Twelve impenetrable particles of unequal masses

Point particles of masses 3, 1, 2, 4, 1, 4, 2, 4, 3, 2, 1 and 6 keep that order in a hard box of length 1. H = −Σ(1/mᵢ)∂ᵢ², and ψ vanishes at every contact, so this is a billiard in a 12-simplex. Bound its ground energy E, in units of π².

Bounds are rounded outwards (lower ones down, upper ones up). Percentages come from the printed bounds.

Equal masses m are free fermions with E = 650/m, and adding mass lowers E, so 325/3 ≤ E ≤ 650.

Let s₀, …, s₁₂ be the gaps. Their product φ is positive, and its local energy Hφ/φ, whose minimum is a lower bound (Barta), is 2/(3s₀s₁) + 2/(s₁s₂) + 1/(s₂s₃) + 1/(2s₃s₄) + 2/(s₄s₅) + 1/(2s₅s₆) + 1/(s₆s₇) + 1/(2s₇s₈) + 2/(3s₈s₉) + 1/(s₉s₁₀) + 2/(s₁₀s₁₁) + 1/(3s₁₁s₁₂). Apply AM–GM with the weights (5, 7, 5, 3, 8, 3, 6, 3, 4, 4, 7, 4)/59. The resulting monomial is least at s = (5, 12, 12, 8, 11, 11, 9, 9, 7, 8, 11, 11, 4)/118, so π²E ≥ 8×59³/(4⁴·5⁵·7²¹·8²⁸·9¹⁸·10⁵·11⁴⁴·12⁴³·15⁵·24⁴)^(1/59), or E ≥ 181.8.

Dropping the kinetic energy of every (k + 1)-th particle turns it into a wall that may stand anywhere. A block between walls costs e/length², and by Hölder the blocks together cost at least (Σ∛e)³. Unequal blocks are triangles and tetrahedra, certified by finite elements. Their e and all cube roots are rounded down.

k | frozen particles | blocks' masses and e | cost
1 | 1, 3, 5, 7, 9, 11 | (1) 1; (4) 1/4; (4) 1/4; (4) 1/4; (2) 1/2; (6) 1/6 | (1 + 0.629 + 0.629 + 0.629 + 0.793 + 0.550)³ ≥ 75.68
1 | 2, 4, 6, 8, 10, 12 | (3) 1/3; (2) 1/2; (1) 1; (2) 1/2; (3) 1/3; (1) 1 | (0.693 + 0.793 + 1 + 0.793 + 0.693 + 1)³ ≥ 122.9
2 | 1, 4, 7, 10 | (1, 2) 3.643; (1, 4) 2.812; (4, 3) 1.450; (1, 6) 2.475 | (1.538 + 1.411 + 1.131 + 1.352)³ ≥ 160.2
2 | 2, 5, 8, 11 | (3) 1/3; (2, 4) 1.821; (4, 2) 1.821; (3, 2) 2.062; (6) 1/6 | (0.693 + 1.221 + 1.221 + 1.272 + 0.550)³ ≥ 121.8
2 | 3, 6, 9, 12 | (3, 1) 3.111; (4, 1) 2.812; (2, 4) 1.821; (2, 1) 3.643 | (1.459 + 1.411 + 1.221 + 1.538)³ ≥ 178.3
3 | 1, 5, 9 | (1, 2, 4) 7.518; (4, 2, 4) 4.446; (2, 1, 6) 6.729 | (1.958 + 1.644 + 1.887)³ ≥ 165.3
3 | 2, 6, 10 | (3) 1/3; (2, 4, 1) 7.895; (2, 4, 3) 5.043; (1, 6) 2.475 | (0.693 + 1.991 + 1.714 + 1.352)³ ≥ 190.1
3 | 3, 7, 11 | (3, 1) 3.111; (4, 1, 4) 6.027; (4, 3, 2) 4.953; (6) 1/6 | (1.459 + 1.819 + 1.704 + 0.550)³ ≥ 169.2
3 | 4, 8, 12 | (3, 1, 2) 7.924; (1, 4, 2) 7.895; (3, 2, 1) 8.116 | (1.993 + 1.991 + 2.009)³ ≥ 215.2

Each particle moves in k of its k + 1 rows, so E ≥ 75.68 + 122.9 ≥ 198.5, E ≥ (160.2 + 121.8 + 178.3)/2 ≥ 230.1 and E ≥ (165.3 + 190.1 + 169.2 + 215.2)/3 ≥ 246.6. From above, try Πsᵃ, with a power a for each gap.

gap | adjacent Σ1/m | a | Σ(1/m)/(2a − 1) | mean s
s₀ | 1/3 | 5/4 | 2/9 | 3.5/53 = 0.066
s₁ | 1/3 + 1 = 4/3 | 7/4 | 8/15 | 4.5/53 = 0.085
s₂ | 1 + 1/2 = 3/2 | 7/4 | 3/5 | 4.5/53 = 0.085
s₃ | 1/2 + 1/4 = 3/4 | 3/2 | 3/8 | 4/53 = 0.075
s₄ | 1/4 + 1 = 5/4 | 7/4 | 1/2 | 4.5/53 = 0.085
s₅ | 1 + 1/4 = 5/4 | 7/4 | 1/2 | 4.5/53 = 0.085
s₆ | 1/4 + 1/2 = 3/4 | 3/2 | 3/8 | 4/53 = 0.075
s₇ | 1/2 + 1/4 = 3/4 | 3/2 | 3/8 | 4/53 = 0.075
s₈ | 1/4 + 1/3 = 7/12 | 5/4 | 7/18 | 3.5/53 = 0.066
s₉ | 1/3 + 1/2 = 5/6 | 3/2 | 5/12 | 4/53 = 0.075
s₁₀ | 1/2 + 1 = 3/2 | 7/4 | 3/5 | 4.5/53 = 0.085
s₁₁ | 1 + 1/6 = 7/6 | 7/4 | 7/15 | 4.5/53 = 0.085
s₁₂ | 1/6 | 1 | 1/6 | 3/53 = 0.057

With Σ(2a + 1) = 53 and the fourth column's sum, Dirichlet's integral gives π²E ≤ 52×51×(1987/360)/4. A polynomial factor improves on it:

degree | terms | E ≤ | excess over 246.6 | time
0 | 1 | 370.8 | 50% | 10 ms
1 | 13 | 364.0 | 48% | 10 ms
2 | 91 | 338.0 | 37% | 30 ms
3 | 455 | 329.9 | 34% | 0.6 s

So 246.6 ≤ E ≤ 329.9, where the lower bound is that of k = 3. The last trial state has the mean gaps (0.057, 0.089, 0.092, 0.074, 0.087, 0.087, 0.074, 0.074, 0.067, 0.076, 0.091, 0.085, 0.047).